Order of two Bloch levels at X in a simple cubic lattice with space group Pm3̄

A particle in the infinite continuum has H = −∇² + V, with

V = 0.4 C₁ + 0.1 C₂
C₁ = cos x + cos y + cos z
C₂ = cos(2x + z) + cos(2x − z) + cyclic

Lengths are in units of a/2π and energies of (2πħ/a)²/2m, for a cube of side a. Reciprocal vectors G = (h, j, l) have integer entries, and |G|² = h² + j² + l².

At Bloch vector k = (1/2, 0, 0), sector A is even under (x, y, z) → (−x, y, z), (−x, y, −z) and (x, −y, z). Sector B is even under (x, −y, z), and odd under (−x, y, z) and (−x, −y, −z). Bound their lowest levels, E_A and E_B, and Δ = E_B − E_A. “+ cyclic” adds the two images, under x → y → z → x, of all the terms before it in its sum.

Bounds are rounded outwards (lower ones down, upper ones up). Percentages and bounds on Δ come from the printed numbers.

Term by term, V ≥ v = −(0.4×3 + 0.1×6) = −1.8.

Sector A has symmetrized waves of kinetic energy 0.25, 1.25, 1.25, …, of which 17 are needed.

function | kinetic energy t | mean square
f₁ = cos(x/2) | 0.25 | 1/2
f₂ = cos(x/2) cos y | 1.25 | 1/4
f₃ = cos(x/2) cos z | 1.25 | 1/4
f₄ = cos(3x/2) | 2.25 | 1/2
f₅ = cos(x/2) cos y cos z | 2.25 | 1/8
f₆ = cos(3x/2) cos y | 3.25 | 1/4
f₇ = cos(3x/2) cos z | 3.25 | 1/4
f₈ = cos(3x/2) cos y cos z | 4.25 | 1/8
f₉ = cos(x/2) cos 2y | 4.25 | 1/4
f₁₀ = cos(x/2) cos 2z | 4.25 | 1/4
f₁₁ = cos(x/2) cos y cos 2z | 5.25 | 1/8
f₁₂ = cos(3x/2) cos 2y | 6.25 | 1/4
f₁₃ = cos(5x/2) cos z | 7.25 | 1/4
f₁₄ = cos(5x/2) cos y cos z | 8.25 | 1/8
f₁₅ = cos(x/2) cos 2y cos 2z | 8.25 | 1/8
f₁₆ = cos(x/2) cos 3y | 9.25 | 1/4
f₁₇ = cos(3x/2) cos 3y | 11.25 | 1/4

C₁f₁ = (1/2) f₁ + f₂ + f₃ + (1/2) f₄
C₂f₁ = f₇ + f₉ + 2 f₁₁ + f₁₂ + f₁₃
Vf₁ = 0.2 f₁ + 0.4 f₂ + 0.4 f₃ + 0.2 f₄ + 0.1 f₇ + 0.1 f₉ + 0.2 f₁₁ + 0.1 f₁₂ + 0.1 f₁₃
C₁f₂ = (1/2) f₁ + (1/2) f₂ + f₅ + (1/2) f₆ + (1/2) f₉
C₂f₂ = (1/2) f₂ + (1/2) f₆ + f₈ + f₁₀ + f₁₄ + f₁₅ + (1/2) f₁₆ + (1/2) f₁₇
Vf₂ = 0.2 f₁ + 0.25 f₂ + 0.4 f₅ + 0.25 f₆ + 0.1 f₈ + 0.2 f₉ + 0.1 f₁₀ + 0.1 f₁₄ + 0.1 f₁₅ + 0.05 f₁₆ + 0.05 f₁₇

So f₁ has energy θ = 0.25 + 0.2 = 0.45, and squared couplings (after normalization) w₂ = 0.4²/2 = 0.08, w₃ = 0.4²/2 = 0.08, w₄ = 0.2² = 0.04, w₇ = 0.1²/2 = 0.005, w₉ = 0.1²/2 = 0.005, w₁₁ = 0.2²/4 = 0.01, w₁₂ = 0.1²/2 = 0.005 and w₁₃ = 0.1²/2 = 0.005. Orthogonal to f₁ and f₂, H ≥ t + v ≥ 1.25 − 1.8 = −0.55. So E = −0.64 is a lower bound if the Schur complement of H − E on f₁ and f₂ is nonnegative. Each other function lowers that by at most the product of its couplings over t + v − E, which leaves 1/2 × [[a, b], [b, c]], with
a = 1.09 − 0.08/0.09 − 0.04/1.09 − 0.005/2.09 − 0.005/3.09 − 0.01/4.09 − 0.005/5.09 − 0.005/6.09 ≥ 0.156
c = 1.07 − 0.04/1.09 − 0.03125/2.09 − 0.0275/3.09 − 0.005/7.09 − 0.00125/8.09 − 0.00125/10.09 ≥ 1.008
|b| = |0.2 − 0.01/3.09| ≤ 0.197
As a > 0 and ac ≥ b², E_A ≥ −0.64. From above, f₁ + u f₂ has energy (0.45 + 0.4 u + 0.75 u²)/(1 + 0.5 u²), and u = −0.36 gives E_A ≤ 0.38.

Sector B starts at t = 0.25, 1.25, 1.25, …, of which 17 are needed.

function | t | mean square
g₁ = sin(x/2) | 0.25 | 1/2
g₂ = sin(x/2) cos y | 1.25 | 1/4
g₃ = sin(x/2) cos z | 1.25 | 1/4
g₄ = sin(3x/2) | 2.25 | 1/2
g₅ = sin(x/2) cos y cos z | 2.25 | 1/8
g₆ = sin(3x/2) cos y | 3.25 | 1/4
g₇ = sin(3x/2) cos z | 3.25 | 1/4
g₈ = sin(3x/2) cos y cos z | 4.25 | 1/8
g₉ = sin(x/2) cos 2y | 4.25 | 1/4
g₁₀ = sin(x/2) cos 2z | 4.25 | 1/4
g₁₁ = sin(x/2) cos y cos 2z | 5.25 | 1/8
g₁₂ = sin(3x/2) cos 2y | 6.25 | 1/4
g₁₃ = sin(5x/2) cos z | 7.25 | 1/4
g₁₄ = sin(5x/2) cos y cos z | 8.25 | 1/8
g₁₅ = sin(x/2) cos 2y cos 2z | 8.25 | 1/8
g₁₆ = sin(x/2) cos 3y | 9.25 | 1/4
g₁₇ = sin(3x/2) cos 3y | 11.25 | 1/4

C₁g₁ = −(1/2) g₁ + g₂ + g₃ + (1/2) g₄
C₂g₁ = −g₇ − g₉ + 2 g₁₁ + g₁₂ + g₁₃
Vg₁ = −0.2 g₁ + 0.4 g₂ + 0.4 g₃ + 0.2 g₄ − 0.1 g₇ − 0.1 g₉ + 0.2 g₁₁ + 0.1 g₁₂ + 0.1 g₁₃
C₁g₂ = (1/2) g₁ − (1/2) g₂ + g₅ + (1/2) g₆ + (1/2) g₉
C₂g₂ = −(1/2) g₂ + (1/2) g₆ − g₈ + g₁₀ + g₁₄ + g₁₅ − (1/2) g₁₆ + (1/2) g₁₇
Vg₂ = 0.2 g₁ − 0.25 g₂ + 0.4 g₅ + 0.25 g₆ − 0.1 g₈ + 0.2 g₉ + 0.1 g₁₀ + 0.1 g₁₄ + 0.1 g₁₅ − 0.05 g₁₆ + 0.05 g₁₇

Here θ = 0.25 − 0.2 = 0.05, and w₂ = 0.4²/2 = 0.08, w₃ = 0.4²/2 = 0.08, w₄ = 0.2² = 0.04, w₇ = 0.1²/2 = 0.005, w₉ = 0.1²/2 = 0.005, w₁₁ = 0.2²/4 = 0.01, w₁₂ = 0.1²/2 = 0.005 and w₁₃ = 0.1²/2 = 0.005. Keeping g₁ and g₂, with E = −0.677 below 1.25 − 1.8:
a = 0.727 − 0.08/0.127 − 0.04/1.127 − 0.005/2.127 − 0.005/3.127 − 0.01/4.127 − 0.005/5.127 − 0.005/6.127 ≥ 0.0534
c = 0.8385 − 0.04/1.127 − 0.03125/2.127 − 0.0275/3.127 − 0.005/7.127 − 0.00125/8.127 − 0.00125/10.127 ≥ 0.7785
|b| = |0.2 + 0.01/3.127| ≤ 0.2032
As a > 0 and ac ≥ b², E_B ≥ −0.677. From above, g₁ + u g₂ has energy (0.05 + 0.4 u + 0.5 u²)/(1 + 0.5 u²), and u = −0.39 gives E_B ≤ −0.027.

So far −1.057 ≤ Δ ≤ 0.613, which leaves the order open. Now let P project on a sector's n functions of least kinetic energy, listed above or not. Ritz's upper bound ignores the rest. Schur's lower bound keeps the couplings to them, but lowers V to −1.8 among them. Aronszajn's lowers W = V + 1.8 ≥ 0 to WP(PWP)⁻¹PW, and also bounds the second level, which Temple's inequality needs.

sector | n | Ritz (upper) | Schur | Aronszajn | Temple | (upper − best lower)/splitting | time
A | 1 | 0.45 | −0.70 | −0.63 | no bound | 256% | 4 ms
A | 3 | 0.32 | 0.12 | 0.14 | −0.76 | 43% | 4 ms
A | 7 | 0.2851 | 0.2761 | 0.2762 | 0.2569 | 2.1% | 4 ms
A | 19 | 0.27942 | 0.27910 | 0.27911 | 0.27734 | 0.073% | 5 ms
A | 45 | 0.2791718 | 0.2791704 | 0.2791705 | 0.2791542 | 0.00031% | 10 ms
B | 1 | 0.05 | −0.76 | −0.68 | no bound | 173% | 2 ms
B | 3 | −0.09 | −0.23 | −0.21 | −0.36 | 28% | 2 ms
B | 7 | −0.130 | −0.148 | −0.147 | −0.182 | 4.0% | 5 ms
B | 19 | −0.14245 | −0.14294 | −0.14292 | −0.14584 | 0.11% | 5 ms
B | 45 | −0.1428583 | −0.1428614 | −0.1428614 | −0.1429019 | 0.00073% | 9 ms

Hence −0.4220332 ≤ Δ ≤ −0.4220288, and B is lower. Among all the levels at this k (uncertified), E_A is band 2 and E_B is band 1.

First-order perturbation theory gives Δ = −0.4. Second order gives 0.45 − 0.16/1 − 0.04/2 − 0.005/3 − 0.005/4 − 0.01/5 − 0.005/6 − 0.005/7 ≈ 0.2635 for A, which is provably too low, by about 3.7% of |Δ|. For B it gives 0.05 − 0.16/1 − 0.04/2 − 0.005/3 − 0.005/4 − 0.01/5 − 0.005/6 − 0.005/7 ≈ −0.1365, which is provably too high, by about 1.5% of |Δ|.

Against E_B ≈ −0.14286, at n = 7 the Ritz value, −0.13091, is 0.01195 too high and the Schur bound, −0.14753, is 0.00467 too low. The omitted part of the state has mean kinetic energy 4.9 and mean potential −0.7 (uncertified), where the bound assumes −1.8. Giving every omitted function the least of their kinetic energies, 4.25, makes the Schur bound −0.15197, which multiplies its error by 2.0.